Quantum bond vibrations in a C₂₀H₁₄ skeleton with one five-membered ring, one six-membered ring, one seven-membered ring and one eight-membered ring

In a Su–Schrieffer–Heeger model without Coulomb terms, 20 π electrons in all, each of spin ½, move on 20 carbon atoms, bonded along 1–2–3–4–5–6–7–1, 4–10–9–8–5, 8–14–13–12–11–9, 11–20–19–18–17–16–15–12. The one-electron matrix h has −t on each of the 23 bonds, and each t is the coordinate of its own untruncated oscillator, with the potential (t − 1)²/κ and the quantum ω. In units of an unstrained bond's hopping, κ = 0.6 and ω = 0.1. Enclose the ground energy E, counted from the free oscillators' zero-point energy.

Bounds are rounded outwards (lower ones down, upper ones up), and both terms of a bond's energy are rounded so as to lower it. The tables' gaps come from the printed numbers.

At t = 1, det(x + h) = x²⁰ − 23x¹⁸ + 221x¹⁶ − 2x¹⁵ − 1159x¹⁴ + 26x¹³ + 3630x¹² − 128x¹¹ − 6964x¹⁰ + 296x⁹ + 8044x⁸ − 312x⁷ − 5248x⁶ + 96x⁵ + 1675x⁴ + 38x³ − 184x² − 10x + 1. The occupied Hückel levels are −2.519, −2.126, −1.772, −1.595, −1.475, −1.398, −1.111, −0.920, −0.450, −0.052, which give −26.836. A Lewis structure that doubles 1–7, 2–3, 4–10, 5–6, 8–9, 11–20, 12–15, 13–14, 16–17, 18–19, at t = 1.6, gives E ≤ −10·2.6 = −26.

At any geometry the electrons' energy is at least −tr|X|, with X = h − μ, and tr|X| ≤ tr(A + XA⁻¹X)/2 for every matrix A > 0. That is quadratic in the t's, so H lies above a set of softened harmonic oscillators. For μ = 0 and a diagonal A, each atom adds −A/2. A bond gains −ct², with c the mean of 1/A on its two atoms, and its ground energy is −c/(1 − κc) + (ω/2)(√(1 − κc) − 1).
A = 2.1, as in McClelland's bound, gives E ≥ −20·1.05 − 23(0.6667 + 0.0078) = −36.5135. Better, take A = 2 on the 14 atoms with two bonds and 2.4 on the six atoms with three bonds:
ten bonds of type 2–2: c = 1/2, 1 − κc = 7/10, energy −0.7143 − 0.0082
eight bonds of type 2–3: c = 11/24, 1 − κc = 29/40, energy −0.6322 − 0.0075
five bonds of type 3–3: c = 5/12, 1 − κc = 3/4, energy −0.5556 − 0.0067
So E ≥ −(14·2 + 6·2.4)/2 − 10·0.7225 − 8·0.6397 − 5·0.5623 = −36.3541.

From above, relaxing the bonds to t = 1 + κp, with p the bond order, moves the levels to −3.34, −2.85, −2.43, −2.17, −2.00, −1.93, −1.55, −1.21, −0.67, −0.28, at an elastic cost of 5.049. From the unrounded levels, that determinant gives E ≤ −31.818, and mixing in states with one phonon and one electron–hole pair gives E ≤ −31.888 (30 ms). The unrounded levels' HOMO–LUMO gap goes from 0.164 to 0.648. The tables give upper minus lower bound relative to the upper bound's gain over Hückel, here 5.052. The choice A = |X|, with μ at the Fermi level, makes the inequality exact at one geometry. At the relaxed one its diagonal is 1.76, 1.81, 1.72, 2.09, 2.02, 1.74, 1.80, 2.06, 2.09, 1.67, 2.00, 2.06, 1.80, 1.78, 1.72, 1.77, 1.75, 1.75, 1.76, 1.73. The first two rows are worked above, and each later bound is a separate certificate with a full matrix A.
A | E ≥ | gap
a number | −36.5135 | 92%
by number of bonds | −36.3541 | 88%
|X| with every t ≈ 1.35 | no bound: the oscillators are unstable | undefined
|X| at the relaxed geometry | −32.186 | 5.9%
optimized (30 ms) | −32.173 | 5.6%

At the relaxed geometry the comparison potential touches the true one and is convex, so for classical nuclei that geometry is the global minimum (to 10⁻⁶ in energy). The optimized A leaves frequencies of 0.39 to 0.87 times ω. Against the determinant it loses 0.355, 3.5% of that in the potential's minimum and 96.5% in zero-point energy, while the phonon admixture gains 0.070. Uncertified:
bonds | Hückel p | relaxed t | mean t in the lower bound
1–2 | 0.59 | 1.33 | 1.34
1–7 | 0.68 | 1.43 | 1.41
2–3 | 0.70 | 1.44 | 1.43
3–4 | 0.53 | 1.30 | 1.31
4–5 | 0.43 | 1.23 | 1.24
4–10 | 0.63 | 1.41 | 1.39
5–6 | 0.64 | 1.41 | 1.39
5–8 | 0.48 | 1.28 | 1.28
6–7 | 0.62 | 1.35 | 1.36
8–9 | 0.47 | 1.30 | 1.29
8–14 | 0.61 | 1.36 | 1.35
9–10 | 0.56 | 1.32 | 1.33
9–11 | 0.55 | 1.34 | 1.32
11–12 | 0.57 | 1.37 | 1.34
11–20 | 0.41 | 1.20 | 1.24
12–13 | 0.62 | 1.37 | 1.36
12–15 | 0.37 | 1.19 | 1.22
13–14 | 0.65 | 1.41 | 1.41
15–16 | 0.82 | 1.53 | 1.49
16–17 | 0.44 | 1.21 | 1.25
17–18 | 0.79 | 1.52 | 1.48
18–19 | 0.45 | 1.22 | 1.26
19–20 | 0.80 | 1.52 | 1.48

one change | range of relaxed t | E ≥, relaxed A | E ≥, optimized A | E ≤ | gap
ω = 0.03 | as above | −31.929 | −31.928 | −31.840 | 1.8%
ω = 0.3 | as above | −32.922 | −32.817 | −32.006 | 16%
ω = 0.5 | as above | −33.658 | −33.400 | −32.104 | 25%
ω = 1 | as above | −35.496 | −34.709 | −32.296 | 44%
κ = 0.1 | 1.04 to 1.08 | −27.753 | −27.748 | −27.672 | 9.1%
κ = 0.2 | 1.07 to 1.17 | −28.651 | −28.642 | −28.510 | 7.9%
κ = 0.3 | 1.10 to 1.26 | −29.540 | −29.529 | −29.351 | 7.1%
κ = 1.2 | 1.33 to 2.09 | −37.489 | −37.471 | −37.037 | 4.3%
κ = 1.5 | 1.40 to 2.39 | unstable | −40.147 | −39.659 | 3.8%